11 repelling beads joined by 14 springs

Classical beads a to k move in a plane. Each of the springs ab, ai, bc, bi, cd, ce, cj, ef, ek, fg, fk, gh, gi, gj has the energy r²/2, and each of the 55 pairs of beads adds −ln r, r being their distance. Springs can cross. Enclose the lowest energy E₀.

Bounds are rounded outwards (lower ones down, upper ones up), the best c down, and energies in other dimensions up. Unless stated otherwise, gaps come from the printed bounds.

For any w > 0, −ln r ≥ m(w) − wr²/2 with m = (1 + ln w)/2, and equality at w = 1/r². Giving each pair a weight w leaves Σ m(w) plus a quadratic form in the positions, with the matrix Ω = L − L(w), where L is the springs' graph Laplacian and L(w) that of the weights. So Ω ⪰ 0 proves E₀ ≥ Σ m(w).

Equal weights. The degrees are 2, 3, 4, 1, 3, 3, 4, 1, 3, 2, 2, and det(λ − L) = λ(λ − 4)(λ² − 4λ + 2)(λ³ − 9λ² + 21λ − 10)(λ⁴ − 11λ³ + 39λ² − 52λ + 22). Its lowest nonzero root, 0.5858, must cover the eigenvalue 11w of L(w), so w = 0.05325 (rounded down) and E₀ ≥ −53.16.

Paths. There are 14, 21, 18, 2 pairs at graph distances D = 1, 2, 3, 4. Try w = c/D². By Cauchy–Schwarz a pair's r² is at most D times the sum of r² along a shortest path, so it loads each spring there by c/D, shared equally among such paths. The loads, divided by c, are
bc ce fg gi: 1 + 5/2 + (11/2)/3 + (1/2)/4 = 5.4583
cd gh: 1 + 3/2 + 5/3 + 1/4 = 4.4167
cj gj: 1 + 4/2 + 3/3 + 1/4 = 4.25
bi ef: 1 + 2/2 + 3/3 = 3
ab ai ek fk: 1 + 1/2 + (5/2)/3 + (1/2)/4 = 2.4583
Loads up to 1 keep Ω ⪰ 0, so c ≈ 0.1832. The unrounded c gives m ≈ −0.3486, −1.0417, −1.4472, −1.7349 and E₀ ≥ −56.28. Testing Ω directly allows c = 0.2676, for −45.86.

Free weights. E is convex in the Gram matrix of the beads, so its minimum in 10 dimensions is easy to find, and its unrounded distances give the best w, here rounded down.
pairs | D | r | w | m | r in 2D
ab ai ek fk | 1 | 1.488 | 0.451 | 0.1019 | 1.49
bc ce fg gi | 1 | 2.616 | 0.146 | −0.4621 | 2.63
bi ef | 1 | 1.445 | 0.478 | 0.1309 | 1.45
cd gh | 1 | 2.079 | 0.231 | −0.2327 | 2.08
cj gj | 1 | 1.724 | 0.336 | −0.0453 | 1.67
ac ag ck gk | 2 | 4.094 | 0.0596 | −0.9100 | 4.11
bd de fh hi | 2 | 3.892 | 0.066 | −0.8591 | 3.89
be fi | 2 | 4.842 | 0.0426 | −1.0780 | 4.92
bg cf ci eg | 2 | 3.409 | 0.086 | −0.7267 | 3.43
bj ej fj ij | 2 | 2.660 | 0.141 | −0.4795 | 2.56
cg | 2 | 3.306 | 0.0915 | −0.6957 | 3.34
dj hj | 2 | 3.735 | 0.0716 | −0.8183 | 3.74
ad ah dk hk | 3 | 5.303 | 0.0355 | −1.1691 | 5.30
ae af bk ik | 3 | 6.177 | 0.0262 | −1.3210 | 6.26
aj jk | 3 | 3.844 | 0.0676 | −0.8471 | 3.76
bf ei | 3 | 5.054 | 0.0391 | −1.1208 | 5.13
bh df di eh | 3 | 5.090 | 0.0385 | −1.1285 | 5.10
ch dg | 3 | 5.379 | 0.0345 | −1.1834 | 5.41
ak | 4 | 7.421 | 0.0181 | −1.5059 | 7.52
dh | 4 | 7.446 | 0.018 | −1.5087 | 7.49
Ω has the diagonal 0.77, 1.486, 2.724, 0.365, 1.486, 1.486, 2.724, 0.365, 1.486, 0.486, 0.77, and exact elimination finds only the positive pivots 0.770, 1.09, 2.12, 0.122, 0.809, 1.28, 2.03, 0.003, 0.002, 0.001. So E₀ ≥ −41.917. Weights of 14 digits (<0.01 s) give −41.882, and with the best of 150 descents in 2D,
−41.882 ≤ E₀ ≤ −41.870.

Relative to the spring energy, which the virial theorem fixes at 27.5, the gap is 41% with equal weights, 52% with paths, 15% with the best c and 0.044% with free weights. The relaxed optimum spans 3 dimensions (numerically), with Σx² = 51.0, 35.3, 1.10 along its principal axes. The trial has Σx² = 52.4, 35.7. Of the gap, from unrounded values, 1.5% is the quadratic form Ω, and the tangents lose 98.5%, led by the rows of bj (49.0%), cj (18.3%) and aj (9.2%). The best energies found in 1D (−30.630) and in 3D (−41.881) obey the same bound.